TM gap above band 2 of a rectangular photonic crystal of round rods, with plane group p2gg

Light in the plane of an infinite crystal obeys −∇²E = (2πν)² εE, for the field perpendicular to the plane, where ν is 1 over the vacuum wavelength. The cell is spanned by perpendicular vectors of lengths 1 and 1.5. With centres in fractional coordinates, ε = 12 in discs of radius 0.03 centred at (0.05, 3/4), (0.45, 1/4), (0.55, 3/4) and (0.95, 1/4); ε = 12 in discs of radius 0.07 centred at (0, 0) and (1/2, 1/2); and ε = 1 elsewhere. Bound max ν₂(k) and min ν₃(k) over the Brillouin zone.

Bounds, including that on |k|, are rounded outwards (lower ones down, upper ones up). So are the percentages that bound gap/midgap, which come from the printed bounds on ν.

Wave vectors are listed in the reciprocal basis, so exp(2πi G·r) is periodic for integers G = (h, j), and |G|² = h² + (4/9)j². The discs fill f = 4×π×0.03²/1.5 ≈ 0.007540 and 2×π×0.07²/1.5 ≈ 0.02053 of the cell. So ε has mean 1.309 and Fourier coefficients 11 × Σ f F S, where F = 2J₁(x)/x at x = 2π|G| × radius, and S is the mean of exp(−2πi G·r) over the centres. These are the first few, with each entry calculated from unrounded values:

G | G² | x | F | S | coefficient
(0, 1) | 4/9 | 0.13, 0.29 | 0.998, 0.989 | 0, 0 | 0
(1, 0) | 1 | 0.19, 0.44 | 0.996, 0.976 | 0, 0 | 0
(1, 1) | 13/9 | 0.23, 0.53 | 0.994, 0.965 | 0, 1 | 0.218
(0, 2) | 16/9 | 0.25, 0.59 | 0.992, 0.958 | −1, 1 | 0.134
(1, 2) | 25/9 | 0.31, 0.73 | 0.988, 0.934 | 0, 0 | 0
(2, 0) | 4 | 0.38, 0.88 | 0.982, 0.906 | 0.809, 1 | 0.271
(0, 3) | 4 | 0.38, 0.88 | 0.982, 0.906 | 0, 0 | 0

Write [g] for a function's matrix in the kept plane waves. Ritz's method, with [ε], gives upper bounds. By Cauchy–Schwarz, multiplication by a positive g is at least the operator that is [1/g]⁻¹ on those waves and 0 on the rest. Apply that to g = c − ε, with a constant c > 12. The omitted waves then decouple and see ε = c. So replacing [ε] by c − [1/g]⁻¹ gives lower bounds, so long as each omitted wave has |k + G|² ≥ cν².

Symmetry and time reversal leave 1/4 of the zone, a quadrilateral with corners Γ = (0, 0), Y = (0, 1/2), X = (1/2, 0) and S = (1/2, 1/2). There |k| ≤ 0.601, so c = (least omitted |G| − 0.601)²/0.76², rounded down, serves up to ν = 0.76. Where a coarse search puts the edges:

waves | next G² | c | ν₂ at (1/4, 0) | ν₃ at S | time
15 | 4 | 3.38 | ≤ 0.542, no lower bound | ≤ 0.575, no lower bound | 4 ms
47 | 97/9 | 12.4 | [0.382, 0.523] | [0.400, 0.574] | 10 ms
133 | 256/9 | 38.7 | [0.501, 0.514] | [0.5637, 0.5725] | 37 ms
349 | 676/9 | 112 | [0.5102, 0.5125] | [0.5701, 0.5718] | 0.3 s

With 349 waves, the symmetry points and corners have:

k | vacuum ν² | ν₂ | ν₃
Γ | 0, 4/9 (×2) | [0.501, 0.504] | [0.606, 0.610]
Y | 1/9 (×2), 1 (×2) | [0.286, 0.288] | [0.702, 0.706]
X | 1/4 (×2), 25/36 (×4) | [0.416, 0.419] | [0.665, 0.668]
S | 13/36 (×4) | [0.457, 0.460] | [0.570, 0.572]

The quadratic form is convex in k. So on a triangle, the top Ritz value in the centre's two lowest states is greatest at a corner, and bounds ν₂ from above. Five triangles give ν₂ ≤ 0.5445:

corners | its ν there
Γ, Y, (1/4, 1/4) | 0.5445, 0.3049, 0.4638
Γ, (1/4, 0), (1/4, 1/4) | 0.5182, 0.5305, 0.4766
(1/4, 0), X, (1/4, 1/4) | 0.5253, 0.4884, 0.5150
(1/4, 1/4), Y, S | 0.4658, 0.2986, 0.5086
(1/4, 1/4), X, S | 0.5291, 0.4743, 0.4982

For ν₃, take the lower-bound form, replace it by its tangent in k at the centre, and add a large penalty, of rank two, on its own two lowest states there. The least eigenvalue is then at most ν₃², and concave in k, so it's least at a corner. Five triangles give ν₃ ≥ 0.5138:

corners | its ν there
Γ, Y, (1/4, 1/4) | 0.5541, 0.6822, 0.6214
Γ, X, (1/4, 1/4) | 0.5565, 0.5186, 0.6137
(1/4, 1/4), Y, (1/4, 1/2) | 0.6219, 0.6905, 0.6570
(1/4, 1/4), (1/4, 1/2), S | 0.6274, 0.6521, 0.5155
(1/4, 1/4), X, S | 0.5765, 0.6183, 0.5138

Now bisect the worst cell repeatedly, each half keeping its parent's bound if that is better.

triangles | max ν₂ ≤ | min ν₃ ≥ | gap/midgap ≥ | time
2 + 2 | 0.5818 | 0.4326 | not proved | 0.1 s
5 + 5 | 0.5445 | 0.5138 | not proved | 0.5 s
20 + 20 | 0.5188 | 0.5647 | 8.4% | 1.9 s
80 + 80 | 0.5125 | 0.5701 | 10.6% | 8.8 s

So 0.5125 < ν < 0.5701 has no TM mode. Conversely ν₂ ≥ 0.5102 at (1/4, 0) and ν₃ ≤ 0.5718 at S, which encloses both edges and limits the ratio to 11.4%. Before rounding, the cutoff's uncertainty in those two levels makes up nearly all of the enclosures' combined width. Those two Ritz states hold 64% and 12% of their electric energy where ε = 12.

TE modes fill this gap: band 2 runs from below 0.327 at Y to above 0.633 at Γ.

With 147 waves and other sizes:

radius | max ν₂ | min ν₃
0.015, 0.055 | [0.551, 0.575] | [0.589, 0.594]
0.025, 0.065 | [0.513, 0.534] | [0.570, 0.582]
0.035, 0.075 | [0.480, 0.496] | [0.546, 0.562]
0.045, 0.085 | [0.449, 0.463] | [0.518, 0.537]

Raising ε anywhere lowers every frequency, so 0.534 < ν < 0.546 stays free of TM modes even if each radius errs independently by up to 0.005.